Young-diagram inequalities for the SU(3) chain with bond pattern J, J, J′, J′

For each n ∈ ℤ, the sites aₙ, bₙ, cₙ and dₙ have three states (colours), P swaps two sites, and

H = Σₙ [2 [P(aₙ, bₙ) + P(bₙ, cₙ)] + P(cₙ, dₙ) + P(dₙ, aₙ₊₁)].

Bound the ground-state energy per cell, e, in exact rationals.

Bounds and percentage ranges are rounded outwards (lower ends down, upper ends up), but values after ≈ are rounded to the nearest. The gap and percentages come from the printed bounds.

Averaged over n, let x = ⟨P(aₙ, bₙ) + P(bₙ, cₙ)⟩/2 and y = ⟨P(cₙ, dₙ) + P(dₙ, aₙ₊₁)⟩/2, so that e = 4x + 2y. A block here is two groups of sites, with one coupling inside each and one between them. The sum P(A) of all swaps in a group equals Σ(column − row) over the boxes of its Young diagram, which has at most three rows and is written by row lengths. The swaps across are P(A; B) = P(A ∪ B) − P(A) − P(B), and α⊗β → γ gives the diagrams of A, B and A ∪ B. A block's lowest level, averaged over its images under the lattice's symmetries, is a linear inequality on the means, and a linear program combines these.

Single bonds give x ≥ −1 and y ≥ −1, so e ≥ −4 − 2 = −6. Such blocks of three, four, five or six gain nothing in x and y alone.

Bring in the uncoupled p = ⟨P(bₙ, dₙ) + P(dₙ, bₙ₊₁)⟩/2, which must cancel in the end:
- 2P(b₁, d₁; c₁) − P(b₁, d₁) is least for [11]⊗[1] → [111], at 2(−3 + 1) − (−1) = −3, tied with [2]⊗[1] → [21], so 2x + 2y − p ≥ −3.
- P(a₁, c₁, d₁; b₁) is least for [21]⊗[1] → [211], at −2 − 0 = −2, so 2x + p ≥ −2.
Then e = (2x + 2y − p) + (2x + p) ≥ −3 − 2 = −5. An optimal point is x = −1, y = −1/2, p = 0.

Bring in the uncoupled q = ⟨P(aₙ, cₙ)⟩, which must cancel in the end:
- P(a₁, d₁; b₁, c₁) is least for [11]⊗[2] → [211], at −2 + 1 − 1 = −2, tied with [2]⊗[11] → [211] and [2]⊗[2] → [22], so x + y + p + q ≥ −2.
- 2P(a₁, c₁; b₁) − P(a₁, c₁) is least for [11]⊗[1] → [111], at 2(−3 + 1) − (−1) = −3, tied with [2]⊗[1] → [21], so 4x − q ≥ −3.
- P(b₁, c₁, a₂, b₂; d₁) is least for [22]⊗[1] → [221], at −2 − 0 = −2, tied with [31]⊗[1] → [311], so y + p ≥ −1.
Then e = (2/3)(2x + 2y − p) + (8/15)(x + y + p + q) + (8/15)(4x − q) + (2/15)(y + p) ≥ −2 − 16/15 − 8/5 − 2/15 = −24/5 = −4.8. An optimal point is x = −4/5, y = −4/5, p = −1/5, q = −1/5.

All two-group blocks of up to six among seven consecutive sites (ordered a₁, b₁, c₁, d₁, a₂, …), with 15 unknowns, stay at −24/5. The uncoupled p and q were picked with hindsight, by trying subsets of the means in this program's certificate.

From above, take products of antisymmetrized blocks. A swap is −1 inside one, and between blocks its mean is the chance of equal colours. Periods of 1, 2 and 3 cells were searched.
- Single sites, repeated every cell: give colour 1 to a₁, c₁ and colour 2 to b₁, d₁. Then x = 0 and y = 0, so e ≤ 0.
- Pairs, repeated every cell: antisymmetrize a₁b₁ in colours {1, 2} and c₁d₁ in colours {1, 3}. Then x = (−1 + 1/4)/2 = −3/8 and y = (−1 + 1/4)/2 = −3/8, so e ≤ −9/4 = −2.25.
- Up to three sites, repeated every cell: antisymmetrize a₁b₁c₁ in a singlet; give colour 1 to d₁. Then x = −1 and y = 1/3, so e ≤ −10/3 ≈ −3.3333.

Numerically, weighted clusters of 9 sites certify e ≥ −4.477 (0.4 s for the best cluster tried), and a matrix-product state of bond dimension 32 certifies e ≤ −4.358 (3 s). The gap between the rational bounds −24/5 and −10/3 is 1.467, about 23% of the best upper bound's depth below the infinite-temperature energy of 2. By the numerical bounds, the rational lower bound's own error is 22 to 31% of that gap.

The matrix-product state has x = −0.828, y = −0.523, p = 0.109 and q = −0.338 (uncertified). Its excess over −24/5, which includes its own error, is the sum of each inequality's slack times its multiplier:

inequality | slack | multiplier | product
2x + 2y − p ≥ −3 | 0.189 | 2/3 | 0.126
x + y + p + q ≥ −2 | 0.420 | 8/15 | 0.224
4x − q ≥ −3 | 0.026 | 8/15 | 0.014
y + p ≥ −1 | 0.586 | 2/15 | 0.078

These products, from the rounded means, add up to 0.442.